Sums of squares for a spin-½ chain of period two with XXX, YYZ, YY and X terms

Each cell n ∈ ℤ has two spins ½, with Pauli matrices (Xₙ, Yₙ, Zₙ) and (X′ₙ, Y′ₙ, Z′ₙ), and

H = Σₙ [XₙX′ₙXₙ₊₁ + YₙY′ₙZₙ₊₁ + YₙY′ₙ + 0.5 Xₙ].

Bound the ground-state energy per cell, e, by writing H as a constant plus squares.

Bounds are rounded outwards (lower ones down, upper ones up). Gaps come from the printed numbers.

Term by term, e ≥ −3.5. Anticommuting terms do better: (X₁X′₁X₂ + Y₁Y′₁Z₂ + Y₂Y′₂)² = 3, which leaves 0.5X₁, so e ≥ −0.5 − √3 ≥ −2.233.

A square A†A has a nonnegative mean, and a Pauli string's lies in [−1, 1]. Write ≃ for equality once summed over translates.
A = 8 + 2X₂ − Z₂ + 4Y₂Y′₂ + 4X₁X′₁X₂ + 2Y₁Y′₁Z₂ + 2Y₂Y′₂Z₃ has A†A = 109 + 32X₂ − 16Z₂ + 16Z₃ + 16X₁X′₁ − 4Y₁Y′₁ + 64Y₂Y′₂ + 64X₁X′₁X₂ + 32Y₁Y′₁Z₂ + 32Y₂Y′₂Z₃ ≃ 109 + 32X₁ + 16X₁X′₁ + 60Y₁Y′₁ + 64X₁X′₁X₂ + 64Y₁Y′₁Z₂.
The summand of H is then ≃ 0.015625 A†A − 1.703125 − 0.25 X₁X′₁ + 0.0625 Y₁Y′₁, so e ≥ −1.703125 − 0.25 − 0.0625 = −2.015625.

A better choice:
B = 10 − Z₂ + 5Y₂Y′₂ + 7X₁X′₁X₂ + 3Y₁Y′₁Z₂ + 2Y₂Y′₂Z₃ has B†B = 188 − 20Z₂ + 20Z₃ − 6Y₁Y′₁ + 100Y₂Y′₂ + 140X₁X′₁X₂ + 60Y₁Y′₁Z₂ + 40Y₂Y′₂Z₃ ≃ 188 + 94Y₁Y′₁ + 140X₁X′₁X₂ + 100Y₁Y′₁Z₂.
C = 12 + 9X₂ − Z₂ + 6Y₂Y′₂ + 3Y₁Y′₁Z₂ + 2Y₂Y′₂Z₃ has C†C = 275 + 216X₂ − 24Z₂ + 24Z₃ − 6Y₁Y′₁ + 144Y₂Y′₂ + 72Y₁Y′₁Z₂ + 48Y₂Y′₂Z₃ ≃ 275 + 216X₁ + 138Y₁Y′₁ + 120Y₁Y′₁Z₂.
The summand of H is then ≃ 0.00714 B†B + 0.00231 C†C − 1.97757 + 0.00104 X₁ + 0.01006 Y₁Y′₁ + 0.0004 X₁X′₁X₂ + 0.0088 Y₁Y′₁Z₂, so e ≥ −1.97757 − 0.00104 − 0.01006 − 0.0004 − 0.0088 = −1.99787.

Matrix-product states of bond dimension χ give e ≤ −1.9331 (χ = 2), −1.93739 (χ = 4) and −1.9374 (χ = 8 to 32). From its unrounded means, the best has ⟨B†B⟩ = 6.06 and ⟨C†C⟩ = 2.54. With their weights these contribute 0.0433 + 0.0059 = 0.0492 to its excess of about 0.0605 over −1.99787, and the leftover strings the rest. The best product state found has −1.5000, which puts the correlation energy at about 0.4374. Gaps to −1.9374 below are fractions of that.

A semidefinite program finds the best squares built from all strings, of limited length, in a window of sites (ordered 1, 1′, 2, …), with leftover terms of H bounded by their size:

most factors | most sites spanned | window | strings | e ≥ | gap | time
1 | 1 | 4 | 13 | −3.119 | 270% | 0.02 s
1 | 1 | 12 | 37 | −3.119 | 270% | 0.03 s
2 | 2 | 4 | 40 | −2.278 | 78% | 0.04 s
2 | 2 | 10 | 112 | −2.203 | 61% | 0.8 s
2 | 3 | 6 | 100 | −1.996 | 13% | 0.4 s
3 | 3 | 4 | 112 | −2.026 | 20% | 0.2 s
3 | 3 | 6 | 208 | −1.9406 | 0.73% | 5 s
2 | 3 | 10 | 184 | −1.990 | 12% | 5 s

So −1.9406 ≤ e ≤ −1.9374. The lower bound comes from the row (3, 3, 6), by a separate certificate that is not printed. The row (2, 3, 6) falls from −1.996 to −2.029 when the squares may not use ZₙY′ₙ anywhere, −2.027 without X′ₙY′ₙ₊₁, −2.025 without X′ₙYₙ₊₁, −2.023 without XₙZₙ₊₁, −2.010 without XₙY′ₙ, −2.004 without Zₙ, −2.003 without Yₙ and −2.003 without Xₙ. Other strings, which it uses no more than these, were not tested.

uncertified mean | best row's optimum | trial state
XₙX′ₙXₙ₊₁ | −0.731 | −0.733
YₙY′ₙZₙ₊₁ | −0.269 | −0.259
YₙY′ₙ | −0.569 | −0.569
Xₙ | −0.745 | −0.754